Ground-state bootstrap of a soft mode with two components

On the whole of ℝ², with ħ = 1, H = ½(p_x² + p_y²) + V and
  V = 2(x² + y²) − 0.5(x² + y²)² + 2x²y² + 0.25(x² + y²)³ + 0.5x².
Bound the ground energy E₀ on both sides.

Bounds, including derived ones, are rounded outwards (lower ones down, upper ones up). Widths and growth factors come from the printed numbers, and keep two significant digits.

Expanded, V = 0.25x⁶ + 0.75x⁴y² + 0.75x²y⁴ + 0.25y⁶ − 0.5x⁴ + x²y² − 0.5y⁴ + 2.5x² + 2y². The ground state is invariant under y → −y and x → −x. The partial derivatives of V are
  V_x = 1.5x⁵ + 3x³y² + 1.5xy⁴ − 2x³ + 2xy² + 5x
  V_y = 1.5x⁴y + 3x²y³ + 1.5y⁵ + 2x²y − 2y³ + 4y
Stationarity, ⟨[H, O]⟩ = 0, gives
  O = xp_x: ⟨p_x²⟩ = 1.5⟨x⁶⟩ + 3⟨x⁴y²⟩ + 1.5⟨x²y⁴⟩ − 2⟨x⁴⟩ + 2⟨x²y²⟩ + 5⟨x²⟩
  O = yp_y: ⟨p_y²⟩ = 1.5⟨x⁴y²⟩ + 3⟨x²y⁴⟩ + 1.5⟨y⁶⟩ + 2⟨x²y²⟩ − 2⟨y⁴⟩ + 4⟨y²⟩
So E₀ = ⟨ε⟩, with ε = x⁶ + 3x⁴y² + 3x²y⁴ + y⁶ − 1.5x⁴ + 3x²y² − 1.5y⁴ + 5x² + 4y².

Every state has ⟨O†O⟩ ≥ 0, and the ground state also has ⟨O†[H, O]⟩ ≥ 0, as O cannot lower its energy. For O = ∂_x + W, with a polynomial W, these are ⟨P⟩ ≥ 0 and ⟨N⟩ ≥ 0, where
  P = xV_x + W² − W_x, N = ½V_xx − 2WV_x + 0.5|∇W|², and likewise in the other variables.

From below:
  O = ∂_x + 2.2x + 0.4xy²: P₁ = 1.5x⁶ + 3x⁴y² + 1.66x²y⁴ − 2x⁴ + 3.76x²y² + 9.84x² − 0.4y² − 2.2
  O = ∂_y + 2y + 0.5x²y: P₂ = 1.75x⁴y² + 3x²y⁴ + 1.5y⁶ + 4x²y² − 2y⁴ − 0.5x² + 8y² − 2
  ε − 0.508P₁ − 0.494P₂ = 0.238x⁶ + 0.6115x⁴y² + 0.67472x²y⁴ + 0.259y⁶ − 0.484x⁴ − 0.88608x²y² − 0.512y⁴ + 0.24828x² + 0.2512y² + 2.1056
This equals 2.102 + Σ vᵀGv, where the positive pivots of G's Gaussian elimination show that it is a sum of squares:
  v = (y², 1), G = [0.0028, −0.00245; −0.00245, 0.0036], pivots ≈ 0.0028, 0.0015
  v = (xy², x³, x), G = [0.20192, 0.1961, −0.20774; 0.1961, 0.238, −0.242; −0.20774, −0.242, 0.24828], pivots ≈ 0.20, 0.048, 4.9×10⁻⁴
  v = (y³, x²y, y), G = [0.259, 0.2364, −0.2574; 0.2364, 0.2193, −0.2353; −0.2574, −0.2353, 0.2561], pivots ≈ 0.26, 0.0035, 2.5×10⁻⁴
Hence E₀ ≥ 2.102.

From above:
  O = ∂_x + 2.28x − 0.841x³ + 3.01xy²: P₃ = 2.207281x⁶ − 2.06282x⁴y² + 10.5601x²y⁴ − 5.83496x⁴ + 15.7256x²y² + 12.7214x² − 3.01y² − 2.28
  O = ∂_x + 2.43x + 0.17x³ − 0.157xy²: N₄ = −0.51x⁸ − 0.549x⁶y² + 0.432x⁴y⁴ + 0.471x²y⁶ − 6.61x⁶ − 15.888x⁴y² − 6.662x²y⁴ + 11.90005x⁴ − 3.680772x²y² + 0.7623245y⁴ − 26.0607x² + 0.61849y² + 5.45245
  O = ∂_y + 2.08y + 3.96x²y − 0.863y³: P₅ = 17.1816x⁴y² − 3.83496x²y⁴ + 2.244769y⁶ + 18.4736x²y² − 5.59008y⁴ − 3.96x² + 10.9154y² − 2.08
  O = ∂_y + 2.24y − 0.157x²y + 0.148y³: N₆ = 0.471x⁶y² + 0.498x⁴y⁴ − 0.417x²y⁶ − 0.444y⁸ − 6.092x⁴y² − 14.66x²y⁴ − 6.128y⁶ + 0.7623245x⁴ − 3.22441x²y² + 11.624568y⁴ + 0.64832x² − 19.92544y² + 4.5088
  −ε − 0.0572P₃ − 0.247N₄ − 0.0363P₅ − 0.266N₆ = 0.12597x⁸ + 0.010317x⁶y² − 0.239172x⁴y⁴ − 0.005415x²y⁶ + 0.118104y⁸ + 0.5064135268x⁶ + 2.039109224x⁴y² + 2.080245328x²y⁴ + 0.5485628853y⁶ − 1.308330955x⁴ − 2.803252256x²y² − 1.5775093355y⁴ + 0.6806237x² + 0.92334299y² − 2.34017595
This equals −2.35 + Σ vᵀGv:
  v = (x²y² + y⁴, x⁴ − y⁴, y², x², 1), G = [0.002451, 0.0051585, 0.00284, −0.00496, 0.000007; 0.0051585, 0.12597, 0.129, −0.121, 0.00008; 0.00284, 0.129, 0.1386366645, −0.122633128, −0.000828505; −0.00496, −0.121, −0.122633128, 0.119509045, −0.00118815; 0.000007, 0.00008, −0.000828505, −0.00118815, 0.00982405], pivots ≈ 0.0025, 0.12, 0.0039, 0.0029, 0.0094
  v = (xy², x³, x), G = [0.456485328, 0.548014612, −0.526; 0.548014612, 0.7484135268, −0.714; −0.526, −0.714, 0.683], pivots ≈ 0.46, 0.091, 0.0016
  v = (y³, x²y, y), G = [0.8008828853, 0.693, −0.858; 0.693, 0.695, −0.753; −0.858, −0.753, 0.925], pivots ≈ 0.80, 0.095, 0.0046
Hence E₀ ≤ 2.35.

Give weight 1 to x and y and weight 3 to each momentum. Both conditions, for all O up to a total weight, and stationarity, for products of two such O, form a semidefinite program in the moments. Its least and greatest ⟨H⟩ bound E₀, and its duals are checked exactly. The width between the bounds is relative to the zero-point energy, E₀ − min V ≈ 2.15.

constraints | free moments | lower | upper | width | seconds
⟨V⟩ with position moments only | 9 | −0.0001 | none | — | 0.03
weight 3, without ⟨O†[H, O]⟩ ≥ 0 | 9 | 2.107 | none | — | 0.04
weight 3 (12 operators) | 12 | 2.107 | 2.36 | 0.12 | 0.07
weight 4 (21 operators) | 21 | 2.1391 | 2.164 | 0.012 | 0.1
weight 5 (33 operators) | 31 | 2.14598 | 2.14705 | 5.0×10⁻⁴ | 0.2
weight 6 (51 operators) | 42 | 2.1461380 | 2.146168 | 1.4×10⁻⁵ | 0.4
weight 7 (75 operators) | 57 | 2.14614528 | 2.14614539 | 5.1×10⁻⁸ | 1

Trial states give E₀ ≤ 2.1522 (Hartree product) and E₀ ≤ 2.14614530 (44 oscillator states a variable). The bootstrap's upper bound passes the first at weight 5.

With constraints left out at weight 5, each bound's distance from the opposite end of the best interval, [2.14614528, 2.14614530], grows by the factor in brackets:

restriction | lower | upper
no O above weight 3 mixes variables | 2.1384 (×47) | 2.200 (×60)
⟨O†O⟩ only without momenta | 1.82 (×2000) | 2.26 (×130)
⟨O†[H, O]⟩ ≥ 0 only to weight 4, stationarity kept | 2.14571 (×2.6) | 2.1532 (×7.8)
no O of weight 5 acts on x | 2.1424 (×23) | 2.1546 (×9.3)
no O of weight 5 acts on y | 2.1415 (×28) | 2.158 (×13)

The same constraints bound other means. The further columns are uncertified.

mean of | certified at weight 5 | a loose optimum at weight 3, without ⟨O†[H, O]⟩ ≥ 0 | Hartree product state
x² | [0.21004, 0.21034] | 0.22 | 0.21
y² | [0.23195, 0.23240] | 0.24 | 0.23
x²y² | [0.04466, 0.04490] | 0.050 | 0.048
x⁴ | [0.12977, 0.13038] | 0.14 | 0.13
p_x² | [1.19512, 1.19604] | 1.16 | 1.20

The covariance of x² and y² is in [−0.00423, −0.00381], so they are anticorrelated. O = y − 0.09x²y − 0.03y³ has zero mean, ⟨O[H, O]⟩ ≤ 0.4625 and ⟨O²⟩ ≥ 0.2149, so E₁ − E₀ ≤ 2.153 (diagonalization gives 2.150). The harmonic approximation min V + ½Σω, with min V ≈ 0 and ω ≈ 2, 2.236, gives 2.118, which is provably too low.